Three-index conditions on a few orbitals: singlet germylene (GeH₂) with Ge–H1 at 2.3 Å, (6e, 6o)

The model geometry, chosen for the singlet, is C2v, with these bond lengths in Å: each Ge–H 1.60. Angle: H1–Ge–H2 91°. From there Ge–H1 is set to 2.3 Å, the pieces moving rigidly. H is the Coulomb Hamiltonian of 6 electrons in the 6 natural orbitals of a ¹A′ CASSCF/cc-pVDZ solution, with 14 inner orbitals (10 a′, 4 a″) kept full. This finite model is defined by its integrals in double precision, and its lower bounds say nothing about the continuum.

Orbitals (Cs labels; main atomic weights):
1 (a′): σ(Ge–H2); H2 1s 46%, Ge 4s 34%
2 (a′): on Ge; Ge 4s 53%, Ge 4p 32%
3 (a′): σ(Ge–H1); H1 1s 50%, Ge 4p 46%
4 (a′): σ*(Ge–H1); Ge 4p 54%, H1 1s 43%
5 (a″): Ge 4pπ
6 (a′): σ*(Ge–H2); Ge 4p 46%, H2 1s 44%

The determinant Φ with occupations |222000⟩ lies at −2076.3805 hartree. E is H's lowest singlet eigenvalue, in millihartree (mEh) from there, and −E will be called the correlation energy. On which orbitals must T1 and T2′ be imposed to mend the DQG lower bound?

Energy bounds are rounded outwards (lower ones down, upper ones up). The gaps and percentages that follow come from the printed numbers.

⟨H⟩ is linear in the one- and two-electron density matrices (the moments), so its minimum under conditions that every state obeys is a lower bound, here certified in interval arithmetic. The minimizing moments are called the optimum. With annihilators a, occupations n = a†a and their total N, ⟨B†B⟩ ≥ 0 for any linear combination B of monomials aa (D), a†a† (Q) or a†a (G). For aaa (T1) or a†aa (T2), the three-electron terms cancel in ⟨B†B + BB†⟩ ≥ 0. T2′ is ⟨B†B + CC†⟩ ≥ 0, where C is of type a†aa and B adds single annihilators to it. The moments are spin-invariant, and obey the sum rules ⟨X(N − 6)⟩ = ⟨XS_z⟩ = 0 for X = 1 or a†a.

Full CI (100 ¹A′ functions) gives a state Ψ with the leading weights |222000⟩ 0.898, |220200⟩ 0.055, |202020⟩ 0.015, |211020⟩ 0.0075, |022002⟩ 0.0060, |112002⟩ 0.0042 and occupations 1.978, 1.941, 1.872, 0.123, 0.057, 0.029. Ψ proves E ≤ −68.6897 and is numerically exact, so a lower bound's gap to that is its own slack. DQG gives E ≥ −72.93 in 0.2 s, a gap of 4.2403 mEh, or 6.2% of the correlation energy.

Restricted to k orbitals, T1 and T2′ are matrices with one row for each operator, or k(2k² − k + 1) spin-adapted rows. The DQG optimum, with (uncertified) occupations 1.973, 1.934, 1.864, 0.130, 0.066, 0.033, violates them by over 10⁻⁵ on 6 of the 15 pairs, 20 of the 20 triples and 15 of the 15 quadruples of orbitals. An eigenvalue is the least value of a condition's mean square over B with coefficients of norm 1. Each line below adds the conditions on one of the most violated sets to DQG, or on all sets of a size at once, as separate matrices.
orbitals | rows | lowest eigenvalue | E ≥ | DQG gap closed
{4,6} | 14 | −0.00061 | −72.91 | 0.5%
{3,6} | 14 | −0.00038 | −72.92 | 0.2%
{1,2,3} | 48 | −0.0037 | −72.75 | 4.2%
{1,2,5} | 48 | −0.0027 | −72.88 | 1.2%
{1,2,6} | 48 | −0.0026 | −72.22 | 17%
{1,3,4,6} | 116 | −0.0087 | −71.57 | 32%
{2,3,4,6} | 116 | −0.0062 | −72.27 | 16%
{1,2,3,5} | 116 | −0.0054 | −72.34 | 14%
{1,2,3,4} | 116 | −0.0051 | −71.73 | 28%
all pairs | 210 | – | −72.89 | 0.9%
all triples | 960 | – | −71.69 | 29%
all quadruples | 1740 | – | −70.096 | 67%

Now grow the best of those quadruples, 1 [σ(Ge–H2)], 3 [σ(Ge–H1)], 4 [σ*(Ge–H1)] and 6 [σ*(Ge–H2)], by adding each time the orbital that exposes the lowest eigenvalue. The DQG optimum violates T1 on the set. Take B₁ = a₃↑a₁↓a₁↑, B₂ = a₆↓a₆↑a₃↑, B₃ = a₆↓a₄↑a₁↑ and B₄ = a₆↑a₄↓a₁↑ (braces are anticommutators).
rounded mean of | Ψ | DQG
{B₁†, B₁} = n₁↑n₁↓n₃↑ + (1−n₁↑)(1−n₁↓)(1−n₃↑) = 1 − n₁↑ − n₁↓ − n₃↑ + n₁↑n₁↓ + n₁↑n₃↑ + n₁↓n₃↑ | 0.9227 | 0.9237
{B₂†, B₂} = n₃↑n₆↑n₆↓ + (1−n₃↑)(1−n₆↑)(1−n₆↓) | 0.0758 | 0.0717
{B₃†, B₃} = n₁↑n₄↑n₆↓ + (1−n₁↑)(1−n₄↑)(1−n₆↓) | 0.0021 | 0.0027
{B₄†, B₄} = n₁↑n₄↓n₆↑ + (1−n₁↑)(1−n₄↓)(1−n₆↑) | 0.0023 | 0.0026
{B₁†, B₂} = [n₃↑ + (1−n₃↑)]a†₁↑a†₁↓a₆↓a₆↑ = a†₁↑a†₁↓a₆↓a₆↑ | −0.0813 | −0.0894
{B₁†, B₃} = [n₁↑ + (1−n₁↑)]a†₁↓a†₃↑a₆↓a₄↑ = a†₁↓a†₃↑a₆↓a₄↑ | 0.0122 | 0.0284
{B₁†, B₄} = [n₁↑ + (1−n₁↑)]a†₁↓a†₃↑a₆↑a₄↓ = a†₁↓a†₃↑a₆↑a₄↓ | −0.0156 | −0.0350
{B₂†, B₃} = [n₆↓ + (1−n₆↓)]a†₃↑a†₆↑a₄↑a₁↑ = a†₃↑a†₆↑a₄↑a₁↑ | −0.0039 | −0.0093
{B₂†, B₄} = −[n₆↑ + (1−n₆↑)]a†₃↑a†₆↓a₄↓a₁↑ = −a†₃↑a†₆↓a₄↓a₁↑ | 0.0049 | 0.0110
{B₃†, B₄} = [n₁↑ + (1−n₁↑)]a†₄↑a†₆↓a₆↑a₄↓ = a†₄↑a†₆↓a₆↑a₄↓ | −0.0005 | −0.0001
For B = B₁ − 3B₂ − 12B₃ + 15B₄, the last column gives ⟨B†B + BB†⟩ = 0.9237 + 9×0.0717 + 144×0.0027 + 225×0.0026 + 6×0.0894 − 24×0.0284 − 30×0.0350 − 72×0.0093 − 90×0.0110 + 360×0.0001 = −0.2760, against 1.6100 in Ψ.
The DQG optimum violates T2′ on the set. Take B₁ = a†₆↓a₄↑a₁↓ and B₂ = a†₆↓a₆↑a₃↓.
rounded mean of | Ψ | DQG
{B₁†, B₁} = n₁↓n₄↑(1−n₆↓) + (1−n₁↓)(1−n₄↑)n₆↓ = n₆↓ + n₁↓n₄↑ − n₁↓n₆↓ − n₄↑n₆↓ | 0.0684 | 0.0634
{B₂†, B₂} = n₃↓n₆↑(1−n₆↓) + (1−n₃↓)(1−n₆↑)n₆↓ | 0.0007 | 0.0002
{B₁†, B₂} = [(1−n₆↓) + n₆↓]a†₁↓a†₄↑a₆↑a₃↓ = a†₁↓a†₄↑a₆↑a₃↓ | −0.0049 | −0.0110
In the last column the cross term's size exceeds the Cauchy–Schwarz limit √(0.0634×0.0002) = 0.0036. For B = B₁ + 4B₂, ⟨B†B + BB†⟩ = 0.0634 + 16×0.0002 − 8×0.0110 = −0.0214, against 0.0404 in Ψ. With 116 rows on {1,3,4,6} (0.3 s), E ≥ −71.57: 32% of the DQG gap is closed.

Adding orbital 2 or 5 would expose an eigenvalue of −0.0092 or −0.0020, so 2 [on Ge] is next. The previous optimum violates T1 on the enlarged set. Take B₁ = a₆↑a₃↑a₂↑ and B₂ = a₆↑a₃↑a₁↑.
rounded mean of | Ψ | optimum
{B₁†, B₁} = n₂↑n₃↑n₆↑ + (1−n₂↑)(1−n₃↑)(1−n₆↑) = 1 − n₂↑ − n₃↑ − n₆↑ + n₂↑n₃↑ + n₂↑n₆↑ + n₃↑n₆↑ | 0.0098 | 0.0069
{B₂†, B₂} = n₁↑n₃↑n₆↑ + (1−n₁↑)(1−n₃↑)(1−n₆↑) | 0.0049 | 0.0021
{B₁†, B₂} = [n₃↑n₆↑ − (1−n₃↑)(1−n₆↑)]a†₂↑a₁↑ = −(1 − n₃↑ − n₆↑)a†₂↑a₁↑ | −0.0062 | −0.0065
In the last column the cross term's size exceeds the Cauchy–Schwarz limit √(0.0069×0.0021) = 0.0038. For B = B₁ + B₂, ⟨B†B + BB†⟩ = 0.0069 + 0.0021 − 2×0.0065 = −0.0040, against 0.0023 in Ψ.
The previous optimum violates T2′ on the enlarged set. Take B₁ = a†₄↓a₆↑a₂↓ and B₂ = a†₄↓a₆↑a₁↓.
rounded mean of | Ψ | optimum
{B₁†, B₁} = n₂↓(1−n₄↓)n₆↑ + (1−n₂↓)n₄↓(1−n₆↑) = n₄↓ − n₂↓n₄↓ + n₂↓n₆↑ − n₄↓n₆↑ | 0.0121 | 0.0078
{B₂†, B₂} = n₁↓(1−n₄↓)n₆↑ + (1−n₁↓)n₄↓(1−n₆↑) | 0.0052 | 0.0022
{B₁†, B₂} = [(1−n₄↓)n₆↑ − n₄↓(1−n₆↑)]a†₂↓a₁↓ = −(n₄↓ − n₆↑)a†₂↓a₁↓ | −0.0070 | −0.0070
In the last column the cross term's size exceeds the Cauchy–Schwarz limit √(0.0078×0.0022) = 0.0041. For B = B₁ + B₂, ⟨B†B + BB†⟩ = 0.0078 + 0.0022 − 2×0.0070 = −0.0040, against 0.0033 in Ψ. With 230 rows on {1,2,3,4,6} (0.6 s), E ≥ −69.113: 90% of the DQG gap is closed.

Orbital 5 [Ge 4pπ] comes last. With 402 rows on {1,2,3,4,5,6} (1.0 s), E ≥ −68.7176: 99.3% of the DQG gap is closed, and 0.0279 mEh (0.041% of the correlation energy) is left.

Leaving one orbital out loses part of the full gain, from DQG to T1 and T2′ on all orbitals:
orbital | occupation in Ψ | E ≥ | share of the full gain lost
1 [σ(Ge–H2)] | 1.978 | −72.05 | 79%
2 [on Ge] | 1.941 | −71.40 | 64%
3 [σ(Ge–H1)] | 1.872 | −71.34 | 62%
4 [σ*(Ge–H1)] | 0.123 | −71.14 | 58%
5 [Ge 4pπ] | 0.057 | −69.113 | 9.4%
6 [σ*(Ge–H2)] | 0.029 | −71.22 | 59%

So 5 of the 6 orbitals, with 57% of the rows, bring 91% of what all 6 gain.